Moment hierarchy for the transverse-field Ising antiferromagnet on the square-hexagon-dodecagon lattice with the short diagonals of its dodecagons, J = (1, 1, 1, 1), h = 2

Spins 1/2 with Pauli matrices X, Y, Z sit on the infinite square-hexagon-dodecagon lattice with the short diagonals of its dodecagons. Its 2D cell has twelve sites (A1 to A12), and A9(1,0) is A9 shifted by (1,0) cells. Each cell's 30 bonds form four symmetry classes:
class 1, J₁ = 1: A1–A9(1,0), A2–A12(1,0), A3–A11(1,−1), A4–A10(0,1), A5–A6(−1,1), A7–A8(0,−1) (making dimers)
class 2, J₂ = 1: A1–A2, A3–A6, A4–A8, A5–A11, A7–A10, A9–A12 (making dimers)
class 3, J₃ = 1: A1–A3, A2–A8, A4–A11, A5–A12, A6–A7, A9–A10 (making dimers)
class 4, J₄ = 1: A1–A6, A1–A8, A2–A3, A2–A4, A3–A7, A4–A5, A5–A9, A6–A10, A7–A9, A8–A11, A10–A12, A11–A12 (short diagonals, making hexagons)
H = Σ J ZᵢZⱼ − h Σ Xᵢ counts each bond once, with h = 2. Bound the ground-state energy per site, e.

Bounds and proved ranges are rounded outwards (lower ends down, upper ends up). Gaps and percentages come from the printed numbers.

Let z₁, z₂, z₃, z₄ be the means of ⟨ZZ⟩ over each class and x that of ⟨X⟩ over the sites. Then e = 0.5 z₁ + 0.5 z₂ + 0.5 z₃ + z₄ − 2x. Squares give a first bound. Products are symmetrized, so that anticommuting strings cancel, and a string outside H is bounded by ±1.
Call A1 site 0 and A9(1,0), A2, A3, A6, A8 sites 1 to 5, with T₁ = Z₀Z₁, T₂ = Z₀Z₂, T₃ = Z₀Z₃, T₄ = Z₀Z₄+Z₀Z₅ and T₅ = X₀. For V = −1.32 − 0.25 T₁ − 0.2 T₂ − 0.2 T₃ − 0.23 T₄ + T₅,
  0 ≤ V² = 1.7424 + 0.66 T₁ + 0.528 T₂ + 0.528 T₃ + 0.6072 T₄ − 2.64 T₅ + 0.0625 T₁² + 0.1 T₁T₂ + 0.1 T₁T₃ + 0.115 T₁T₄ − 0.5 T₁T₅ + 0.04 T₂² + 0.08 T₂T₃ + 0.092 T₂T₄ − 0.4 T₂T₅ + 0.04 T₃² + 0.092 T₃T₄ − 0.4 T₃T₅ + 0.0529 T₄² − 0.46 T₄T₅ + T₅².
On average T₁ = z₁, T₂ = z₂, T₃ = z₃, T₄ = 2z₄, T₅ = x, T₁² = 1, T₁T₂ ≤ 1, T₁T₃ ≤ 1, T₁T₄ ≤ 2, T₁T₅ = 0, T₂² = 1, T₂T₃ = z₄, T₂T₄ ≤ 1 + z₃, T₂T₅ = 0, T₃² = 1, T₃T₄ ≤ 1 + z₂, T₃T₅ = 0, T₄² ≤ 4, T₄T₅ = 0 and T₅² = 1, so 0.66 z₁ + 0.62 z₂ + 0.62 z₃ + 1.2944 z₄ − 2.64 x ≥ −3.7105.
Multiplying by 25/33 gives e ≥ −2.81099 + R, with the remainder R = 0.03031 z₂ + 0.03031 z₃ + 0.0194 z₄ (rounded away from zero). Since z₂ ≥ −1, z₃ ≥ −1 and z₄ ≥ −1, R ≥ −0.08002. So e ≥ −2.8911.

Any state bounds e from above. These repeat a unit along the given cell vectors, perhaps with commuting or disjoint gates on top, so that interval arithmetic can evaluate them on the infinite lattice.
optimized unit | repeated by | e ≤
twelve unentangled spins | (1,0) (0,1) | −2.1666
twelve spins with 30 commuting gates exp(−iθSᶻSᶻ), one a bond, in local axes | (1,0) (0,1) | −2.2308
one 12-site cluster | (1,0) (0,1) | −2.2149
one 12-site cluster joined by three 4-site gates | (1,0) (0,1) | −2.2514

The matrix ⟨P†Q⟩ over any list of operators is positive semidefinite in every state. A ground state averaged over symmetries keeps its energy, so entries can be equated under translations and 12 point operations, and many vanish or coincide by spin symmetries and time reversal. Optimizing over the remaining entries, or moments, is a semidefinite program, whose dual certificate is verified in interval arithmetic. The list is centred on A1, with 1 included, and reach is the sum of an operator's sites' distances from the centre, in bonds. For example, with A1, A9(1,0), A2, A3 as sites 0 to 3, the matrix's real part includes
P \ Q | Z₀ | Z₁ | Z₂ | Z₃ | iY₀
Z₀ | 1 | z₁ | z₂ | z₃ | x
Z₁ | z₁ | 1 | ⟨Z₁Z₂⟩ | ⟨Z₁Z₃⟩ | 0
Z₂ | z₂ | ⟨Z₁Z₂⟩ | 1 | z₄ | 0
Z₃ | z₃ | ⟨Z₁Z₃⟩ | z₄ | 1 | 0
iY₀ | x | 0 | 0 | 0 | 1

rung | operators added (how many) | moments | e ≥ | relative gap to −2.2514 | uncertified z₁, z₂, z₃, z₄, x | seconds
1 | X, Y, Z to reach 1 (18); H's own bond strings to reach 1 (5) | 51 | −2.4333 | 8.1% | −0.56, −0.20, −0.20, −0.47, 0.74 | <0.1
2 | X, Y, Z to reach 3 (105); H's own bond strings to reach 3 (22) | 482 | −2.3057 | 2.4% | −0.42, −0.09, −0.23, −0.34, 0.80 | 0.2
3 | other Pauli strings on bonds to reach 2 (64) | 1351 | −2.2849 | 1.5% | −0.37, −0.12, −0.18, −0.29, 0.83 | 2
4 | X, Y, Z to reach 4 (177); other Pauli strings on bonds to reach 4 (224) | 4402 | −2.2766 | 1.1% | −0.35, −0.12, −0.17, −0.27, 0.84 | 27

Starting from rung 3's −2.2849, each group of operators is either dropped or extended by one shell, and the extensions' gains were used to choose rung 4:
operators | e ≥ if dropped | next reach (how many) | moments | e ≥ if extended
X, Y, Z | −2.3821 | 4 (177) | 2009 | −2.2816
H's own bond strings | −2.2851 | 4 (28) | 1435 | −2.2848
other Pauli strings on bonds | −2.3057 | 3 (176) | 3104 | −2.2794
Dropping X, Y, Z costs most, 0.0972 or 290% of that rung's gap. Of the extensions that were run, that of other Pauli strings on bonds gains most, 0.0055 or 16% of that rung's gap.

Rung 4 raises the −2.8911 worked out above to −2.2766, with a separate certificate that isn't printed. So −2.2766 ≤ e ≤ −2.2514, which is 0.0848 to 0.1100 below the unentangled state's −2.1666. Diagonalizing 12 sites with periods (1,0) (0,1) gives an uncertified −2.2917, which the lower bound rules out for the infinite lattice. Minimizing and maximizing a mean under rung 3 and e ≤ −2.2514 bounds it too.
symmetry-averaged mean | rung 4, uncertified | best trial state | proved range
z₁ | −0.346 | −0.237 | −0.603 to −0.144
z₂ | −0.124 | −0.174 | −0.416 to 0.414
z₃ | −0.168 | −0.110 | not run
z₄ | −0.270 | −0.197 | not run
x | 0.844 | 0.897 | 0.669 to 0.934
ZZ on A1–A12(1,0) (2 steps) | 0.070 | not run | −0.440 to 0.369
ZZ on A1–A10(1,0) (2 steps) | 0.100 | not run | −0.154 to 0.486
ZZ on A1–A4(1,−1) (3 steps) | −0.103 | not run | −0.504 to 0.240
ZZ on A1–A6(0,1) (3 steps) | −0.098 | not run | not run
ZZ on A1–A2(0,−1) (4 steps) | 0.094 | not run | not run

At other values of h, rung 3 and a state with commuting gates, its repeating unit and angles chosen afresh for each row, give these bounds, beside some of the rung's uncertified means:
h | e ≥ | e ≤ | relative gap | x | ZZ on A1–A12(1,0)
0.5 | −1.5422 | −1.5418 | 0.026% | 0.17 | −0.97
1 | −1.6762 | −1.6701 | 0.37% | 0.37 | −0.81
1.5 | −1.9204 | −1.8934 | 1.4% | 0.61 | −0.40
2.5 | −2.7228 | −2.6922 | 1.1% | 0.91 | 0.07
3 | −3.1857 | −3.1673 | 0.58% | 0.94 | 0.06
4 | −4.1411 | −4.1326 | 0.21% | 0.97 | 0.03